Pairing the squares of a quadratic Hamiltonian

A particle in the plane has coordinates x, y and momenta p, q, with [x, p] = [y, q] = i. Find the lowest energy E₀ of H = (−3y + p + q)² + (y + q)² + (2x − 2y)² + (y − 2x)².

E₀ is rounded down, and the product state's energy is rounded up. Percentages come from the rounded numbers as printed.

Number the squared operators in order, with [Lⱼ, Lₖ] = icⱼₖ. Then Lⱼ² + Lₖ² ≥ |cⱼₖ|, the difference being (Lⱼ ± iLₖ)†(Lⱼ ± iLₖ). The pairings give
  c₁₂ = −3 − 1 = −4 and c₃₄ = 0: H ≥ 4
  c₁₃ = −2 + 2 = 0 and c₄₂ = 1: H ≥ 1
  c₁₄ = 2 − 1 = 1 and c₂₃ = 2: H ≥ 3

Rotating L₂, L₃ and L₄ keeps H, and turns the first pairing's bound into n·(e ± b) for any unit vector n, where e and b are the two columns above. A rotation of all four makes two pairs that commute with each other, so the best n is sharp. Here e + b = (−4, 1, 3) and e − b = (−4, −1, −1), with squared lengths 26 and 18. So E₀ = √26 > 5.099.

With symmetrized products, H = 8x² − 12xy + 15y² − 6yp − 4yq + p² + 2pq + 2q². The best centred product state has √(8·1) + √(15·2 − 2²) = 2√2 + √26 < 7.928, which is 55% too high, while the best plain pairing, 4, is 22% too low.